Temple's inequality for Rydberg atoms with blockade on an open chain of five sites

The bonds ⟨ij⟩ are 1–2, 2–3, 3–4, 4–5. Each atom is 0 or 1 (excited, at energy δ), and bonded atoms are never both excited. Each allowed flip has amplitude −g. Enclose the lowest eigenvalue E₀ for
  (a) g = 3 on sites 1, 5 and 2 elsewhere; δ = 0 on site 3, −2 on sites 1, 5 and −1 elsewhere
  (b) g = 1; δ = −4

Bounds on energies and overlaps are rounded outwards (lower ones down, upper ones up). Percentages come from the rounded numbers as printed.

(a) No off-diagonal element is positive, so by Perron–Frobenius some ground state is nonnegative and has every symmetry. Up to the site permutation (1 5)(2 4), the amplitudes (with their weights) are ψ₁ on 00000 (1), ψ₂ on 10000 (2), ψ₃ on 01000 (2), ψ₄ on 00100 (1), ψ₅ on 10100 (2), ψ₆ on 10010 (2), ψ₇ on 10001 (1), ψ₈ on 01010 (1), ψ₉ on 10101 (1). The weight w counts the configurations that share an amplitude. H is symmetric for the squared norm Σ wψ², and ⟨H⟩ = Σ wψ(Hψ)/Σ wψ². On the amplitudes, H acts as
  (Hψ)₁ = −6ψ₂ − 4ψ₃ − 2ψ₄
  (Hψ)₂ = −3ψ₁ − 2ψ₂ − 2ψ₅ − 2ψ₆ − 3ψ₇
  (Hψ)₃ = −2ψ₁ − ψ₃ − 3ψ₆ − 2ψ₈
  (Hψ)₄ = −2ψ₁ − 6ψ₅
  (Hψ)₅ = −2ψ₂ − 3ψ₄ − 2ψ₅ − 3ψ₉
  (Hψ)₆ = −2ψ₂ − 3ψ₃ − 3ψ₆
  (Hψ)₇ = −6ψ₂ − 4ψ₇ − 2ψ₉
  (Hψ)₈ = −4ψ₃ − 2ψ₈
  (Hψ)₉ = −6ψ₅ − 2ψ₇ − 4ψ₉

Delete row and column 2. What is left maps (1, 1, 2, 2, 1, 2, 1, 3) to (−8, −8, −14, −19, −6, −14, −6, −28), so none of its levels is below the smallest entry-by-entry ratio of the second vector to the first (Barta). By interlacing, the second level of these equations is at least β = −19/2. Then ⟨(H − E₀)(H − β)⟩ ≥ 0 gives E₀ ≥ ⟨H⟩ − σ²/(β − ⟨H⟩), for a state of variance σ² with ⟨H⟩ < β (Temple), while E₀ ≤ ⟨H⟩.

ψ = (3, 3, 1, 2, 3, 1, 4, 0, 4) has Hψ = (−26, −35, −10, −24, −30, −12, −42, −4, −42), and
  ⟨ψ|ψ⟩ = 9 + 18 + 2 + 4 + 18 + 2 + 16 + 16 = 85
  ⟨ψ|Hψ⟩ = −78 − 210 − 20 − 48 − 180 − 24 − 168 − 168 = −896
  ⟨Hψ|Hψ⟩ = 676 + 2450 + 200 + 576 + 1800 + 288 + 1764 + 16 + 1764 = 9534
So ⟨H⟩ = −896/85 ≤ −10.5411 and σ² = 9534/85 − (896/85)² ≈ 1.0483. In terms of the three sums, Temple's bound is (β⟨ψ|Hψ⟩ − ⟨Hψ|Hψ⟩)/(β⟨ψ|ψ⟩ − ⟨ψ|Hψ⟩), so E₀ ≥ [−(19/2)·(−896) − 9534]/[−(19/2)·85 + 896] = −2044/177 ≥ −11.5481.

ψ = (10, 13, 4, 8, 11, 5, 16, 2, 15) has Hψ = (−110, −136, −43, −86, −117, −53, −172, −20, −158), and
  ⟨ψ|ψ⟩ = 100 + 338 + 32 + 64 + 242 + 50 + 256 + 4 + 225 = 1311
  ⟨ψ|Hψ⟩ = −1100 − 3536 − 344 − 688 − 2574 − 530 − 2752 − 40 − 2370 = −13934
  ⟨Hψ|Hψ⟩ = 12100 + 36992 + 3698 + 7396 + 27378 + 5618 + 29584 + 400 + 24964 = 148130
So ⟨H⟩ = −13934/1311 ≤ −10.6285 and σ² = 148130/1311 − (13934/1311)² ≈ 0.0245. Then E₀ ≥ [−(19/2)·(−13934) − 148130]/[−(19/2)·1311 + 13934] ≥ −10.6503. This state's squared overlap with the ground state is at least (β − ⟨H⟩)/(β − E₀) (Eckart), and so by the lower bound at least 0.981.

Hence −10.6503 ≤ E₀ ≤ −10.6285, a gap of 0.33% of the trial energy's depth below the best unsymmetrized configuration (at −4). Numerically (uncertified) E₀ ≈ −10.6306, so the lower bound has 90% of the slack.

(b) Now
  (Hψ)₁ = −2ψ₂ − 2ψ₃ − ψ₄
  (Hψ)₂ = −ψ₁ − 4ψ₂ − ψ₅ − ψ₆ − ψ₇
  (Hψ)₃ = −ψ₁ − 4ψ₃ − ψ₆ − ψ₈
  (Hψ)₄ = −ψ₁ − 4ψ₄ − 2ψ₅
  (Hψ)₅ = −ψ₂ − ψ₄ − 8ψ₅ − ψ₉
  (Hψ)₆ = −ψ₂ − ψ₃ − 8ψ₆
  (Hψ)₇ = −2ψ₂ − 8ψ₇ − ψ₉
  (Hψ)₈ = −2ψ₃ − 8ψ₈
  (Hψ)₉ = −2ψ₅ − ψ₇ − 12ψ₉

Delete row and column 9. What is left maps (2, 3, 2, 2, 4, 4, 5, 4) to (−12, −27, −18, −18, −37, −37, −46, −36), so β = −37/4.

ψ = (0, 0, 0, 0, 1, 0, 1, 0, 4) has Hψ = (0, −2, 0, −2, −12, 0, −12, 0, −51), and
  ⟨ψ|ψ⟩ = 2 + 1 + 16 = 19
  ⟨ψ|Hψ⟩ = −24 − 12 − 204 = −240
  ⟨Hψ|Hψ⟩ = 8 + 4 + 288 + 144 + 2601 = 3045
So ⟨H⟩ = −240/19 ≤ −12.6315 and σ² = 3045/19 − (240/19)² ≈ 0.7064. Then E₀ ≥ [−(37/4)·(−240) − 3045]/[−(37/4)·19 + 240] = −3300/257 ≥ −12.8405.

ψ = (0, 1, 0, 1, 4, 0, 4, 0, 16) has Hψ = (−3, −12, 0, −12, −50, −1, −50, 0, −204), and
  ⟨ψ|ψ⟩ = 2 + 1 + 32 + 16 + 256 = 307
  ⟨ψ|Hψ⟩ = −24 − 12 − 400 − 200 − 3264 = −3900
  ⟨Hψ|Hψ⟩ = 9 + 288 + 144 + 5000 + 2 + 2500 + 41616 = 49559
So ⟨H⟩ = −3900/307 ≤ −12.7035 and σ² = 49559/307 − (3900/307)² ≈ 0.0489. Then E₀ ≥ [−(37/4)·(−3900) − 49559]/[−(37/4)·307 + 3900] ≥ −12.7178. This state's squared overlap with the ground state is at least 0.995.

Hence −12.7178 ≤ E₀ ≤ −12.7035, a gap of 2.0% of the trial energy's depth below the best unsymmetrized configuration (at −12). Numerically E₀ ≈ −12.7095, so the lower bound has 58% of the slack.